A one-dimensional cluster A₃B₂ with contact forces

The real line holds three bosons A of mass 5 and two bosons B of mass 9. H = Σpᵢ²/2mᵢ + Σgᵢⱼδ(xᵢ − xⱼ) over ten pairs (ħ = 1), where g(AA) = 1, g(AB) = −4 and g(BB) = −4. Is A₃B₂ stable, and where is the bottom E of its spectrum?

Decimal bounds, including those on the margin of stability, are rounded outwards (lower ones down, upper ones up). Percentages come from the printed bounds.

A pair of reduced mass μ has the cusp exp(−κ|x|), with κ = −μg: κ(AA) = −1 × 5/2 = −5/2, κ(AB) = 4 × 45/14 = 90/7 and κ(BB) = 4 × 9/2 = 18. So AB is bound at −½ × 90/7 × 4 = −180/7 and B₂ is bound at −½ × 18 × 4 = −36.

Hall–Post: the internal kinetic energy is the sum of the pairs' relative ones with weights (mᵢ + mⱼ)/33, and each weight divides that pair's energy. Dropping the AA repulsion leaves E ≥ −6 × (180/7)/(14/33) − 36/(6/11) = −21054/49 ≥ −429.6735.

Barta: E is at least the least Hψ/ψ of any positive ψ. The product ψ of the ten cusps cancels every δ, and decays in each gap at the rate a = Σκ of the pairs spanning it. With vᵢ = −∂ᵢ ln ψ/mᵢ, the six orderings up to reflection have
ordering | a | v | Hψ/ψ = −Σ½mv² | probability
AAABB | 145/7, 325/7, 540/7, 396/7 | −29/7, −36/7, −43/7, 16/7, 44/7 | −4205/98 − 3240/49 − 9245/98 − 1152/49 − 8712/49 = −19829/49 | 0.0999
AABAB | 145/7, 325/7, 361/7, 396/7 | −29/7, −36/7, −4/7, −1, 44/7 | −4205/98 − 3240/49 − 72/49 − 5/2 − 8712/49 = −14249/49 | 0.1494
AABBA | 145/7, 325/7, 361/7, 145/7 | −29/7, −36/7, −4/7, 24/7, 29/7 | −4205/98 − 3240/49 − 72/49 − 2592/49 − 4205/98 = −10109/49 | 0.4080
ABAAB | 145/7, 361/7, 361/7, 396/7 | −29/7, −24/7, 0, −1, 44/7 | −4205/98 − 2592/49 − 5/2 − 8712/49 = −13529/49 | 0.1345
ABABA | 145/7, 361/7, 361/7, 145/7 | −29/7, −24/7, 0, 24/7, 29/7 | −4205/98 − 2592/49 − 2592/49 − 4205/98 = −9389/49 | 0.1836
BAAAB | 396/7, 361/7, 361/7, 396/7 | −44/7, 1, 0, −1, 44/7 | −8712/49 − 5/2 − 5/2 − 8712/49 = −17669/49 | 0.0246
The least value, in AAABB, proves E ≥ −19829/49 ≥ −404.6735. The probabilities go as 1/Πa, halved for ABABA and BAAAB with no separate mirror image, and averaging with their unrounded values gives E ≤ −249.2257.

The v need not be a gradient. Squaring ∂ᵢ + mᵢvᵢ proves E ≥ −max Σ½mv² whenever the separation speeds of two neighbours, before and after their exchange, add up to at least −2g: −2 for AA, 8 for AB and 8 for BB. The optimum rounds to this, with v reversed and negated in mirror images.
ordering | v | Σ½mv²
AAABB | −2.98, −3.98, −4.98, 1.32, 5.32 | 259.0046
AABAB | −3.98, −4.98, −1.14, 0.56, 5.79 | 259.09265
AABBA | −4.47, −5.47, −0.87, 3.13, 5.9 | 259.2716
ABAAB | −5, −3.31, 0.85, −0.15, 5.69 | 259.3574
ABABA | −5.56, −3.4, 0, 3.4, 5.56 | 258.608
BAAAB | −5.31, 1, 0, −1, 5.31 | 258.7649
In AABBA, for instance, AA has 2 × (−1) = −2, AB has 4.6 + 3.4 = 8 with ABABA, BB has 2 × 4 = 8 and BA has 2.77 + 5.23 = 8 with AABAB. Hence E ≥ −259.3574.

For an upper bound, let the rate in a gap depend freely on the two groups that it separates: a = 24 for A–A₂B₂, 53 for B–A₃B, 47.9 for A₂–AB₂, 54 for AB–A₂B and 70.3 for B₂–A₃.
ordering | probability, rounded to sum to 1 | v | Σ½mv² | contacts Σga
AAABB | 0.1271 | −4.8, −4.78, −4.48, 173/90, 53/9 | 337.6 | 24 + 47.9 − 281.2 − 212 = −421.3
AABAB | 0.1655 | −4.8, −4.78, −61/90, 0.2, 53/9 | 272.9 | 24 − 191.6 − 216 − 212 = −595.6
AABBA | 0.3654 | −4.8, −4.78, −61/90, 10/3, 4.8 | 224.4 | 24 − 191.6 − 216 − 96 = −479.6
ABAAB | 0.1468 | −4.8, −10/3, 0, 0.2, 53/9 | 263.8 | −96 − 216 + 54 − 212 = −470
ABABA | 0.1620 | −4.8, −10/3, 0, 10/3, 4.8 | 215.2 | −96 − 216 − 216 − 96 = −624
BAAAB | 0.0332 | −53/9, −0.2, 0, 0.2, 53/9 | 312.3 | −212 + 54 + 54 − 212 = −316
The unrounded entries give E ≤ −253.9202, and sums of 3, 8 and 24 such functions, with identical particles told apart and then symmetrized, give −255.1341, −255.5778 and −255.9045 (8.7 s).

Against E ≤ −255.9045, relative gaps are 68% for Hall–Post, 58% for Barta and 1.2% for the unrounded v, whose bound is −259.0957 (20 ms). Dropping the AA repulsion lowers that to −292.672. Uncertified, the optimum's multipliers (and the trial state) give probability 0.323 (0.345) to AABBA, 0.183 (0.177) to AABAB and 0.137 (0.154) to ABABA, the trial state's three likeliest orderings, while ⟨δ⟩ is 10.03 (10.76) for AA, 18.40 (18.26) for AB and 26.67 (26.50) for BB.

The same bound on the fragments gives thresholds of at least −191.2453 for A + A₂B₂, at least −116.2789 for A₂ + AB₂, at least −73.1990 for AB + A₂B, at least −65.3437 for B + A₃B and −36 for B₂ + A₃. So A₃B₂ is stable, by at least 64.6592, or about 25% of |E|.